Quenched free energy of a disordered antiferromagnetic Ising chain in a field

Ising spins ± sit on an infinite chain. A step adds a spin, with weight x if it differs from the last one, times u if it is +. Steps are independently of type A with u = 3, B with u = 2 or C with u = 1, equally likely, and x = 2 throughout. Bound γ = lim ⟨ln Z⟩/N = −βf per step.

Bounds are rounded outwards (lower ones down, upper ones up), and the gaps between them come from the printed numbers.

The state is the last spin, + or −. From the old state (row) to the new (column), the transfer matrices are A = [3 2; 6 1], B = [2 2; 4 1] and C = [1 2; 2 1].

By Jensen, averaging Z itself bounds γ from above: (1/3)A + (1/3)B + (1/3)C = [2 2; 4 1] has the characteristic polynomial λ² − 3λ − 6 and top eigenvalue (3 + √33)/2 ≈ 4.3723, so γ ≤ 1.4753. Multiplying each type's matrix by some c > 0 only adds ⟨ln c⟩ to γ, but can improve this annealed bound (Morita). Annealing shifts the types' frequencies to 0.4312, 0.3333 and 0.2355, and c = (4, 5, 7) counters that. It gives [29 32; 58 16]/3, with eigenvalue (45 + √7593)/6 ≈ 22.0230, and subtracting (1/3) ln 4 + (1/3) ln 5 + (1/3) ln 7 leaves γ ≤ 1.4449. Such weights on runs of 2 and 3 steps give 1.444456 and 1.4444449. From below, ln Z is convex in the entries' logarithms, so each entry may be replaced by its geometric mean: [1.81712 2; 3.63424 1] has eigenvalue 4.1354, and γ ≥ 1.4195.

End the product of matrices with the column e = (1, 1), which doesn't change γ. A step M after the k steps W multiplies Z by a weighted mean of the ratios of WMe's components to We's, whatever came earlier. So the mean logarithms of the least and greatest ratio bound γ.
k = 0: Ae = (5, 7): 5 to 7; Be = (4, 5): 4 to 5; Ce = (3, 3): 3. So (1/3) ln 5 + (1/3) ln 4 + (1/3) ln 3 ≤ γ ≤ (1/3) ln 7 + (1/3) ln 5 + (1/3) ln 3, or 1.364 ≤ γ ≤ 1.552.
k = 1: AAe = (29, 37): 37/7 to 29/5; ABe = (22, 29): 29/7 to 22/5; ACe = (15, 21): 3; BAe = (24, 27): 27/5 to 6; BBe = (18, 21): 21/5 to 9/2; BCe = (12, 15): 3; CAe = (19, 17): 17/3 to 19/3; CBe = (14, 13): 13/3 to 14/3; CCe = (9, 9): 3. So 1.411 ≤ γ ≤ 1.469.
k = 2: AAAe = (161, 211): 161/29 to 211/37; AABe = (124, 161): 124/29 to 161/37; AACe = (87, 111): 3; ABAe = (126, 171): 63/11 to 171/29; ABBe = (96, 129): 48/11 to 129/29; ABCe = (66, 87): 3; ACAe = (91, 131): 91/15 to 131/21; ACBe = (68, 97): 68/15 to 97/21; ACCe = (45, 63): 3; BAAe = (132, 153): 11/2 to 17/3; BABe = (102, 117): 17/4 to 13/3; BACe = (72, 81): 3; BBAe = (102, 123): 17/3 to 41/7; BBBe = (78, 93): 13/3 to 31/7; BBCe = (54, 63): 3; BCAe = (72, 93): 6 to 31/5; BCBe = (54, 69): 9/2 to 23/5; BCCe = (36, 45): 3; CAAe = (103, 95): 103/19 to 95/17; CABe = (80, 73): 80/19 to 73/17; CACe = (57, 51): 3; CBAe = (78, 75): 39/7 to 75/13; CBBe = (60, 57): 30/7 to 57/13; CBCe = (42, 39): 3; CCAe = (53, 55): 53/9 to 55/9; CCBe = (40, 41): 40/9 to 41/9; CCCe = (27, 27): 3. So 1.437 ≤ γ ≤ 1.455.

Gaps are relative to the plain annealed bound's excess over the last row's midpoint, 0.0309.
k | sequences | γ ≥ | γ ≤ | gap | time
2 | 27 | 1.437 | 1.455 | 58% | <0.01 s
3 | 81 | 1.4414 | 1.4467 | 17% | <0.01 s
4 | 243 | 1.4437 | 1.4454 | 5.5% | <0.01 s
5 | 729 | 1.44416 | 1.44466 | 1.6% | <0.01 s
6 | 2,187 | 1.44438 | 1.44453 | 0.49% | 0.01 s
7 | 6,561 | 1.444417 | 1.444463 | 0.15% | 0.04 s
8 | 19,683 | 1.444437 | 1.444452 | 0.049% | 0.1 s
10 | 177,147 | 1.4444431 | 1.4444444 | 0.0042% | 1 s

The periodic chain ABC = [30 36; 42 45] grows at 1.4484 per step, above γ. Long pure stretches, with eigenvalues 2 + √13, (3 + √33)/2 and 3, give 1.4326, below γ.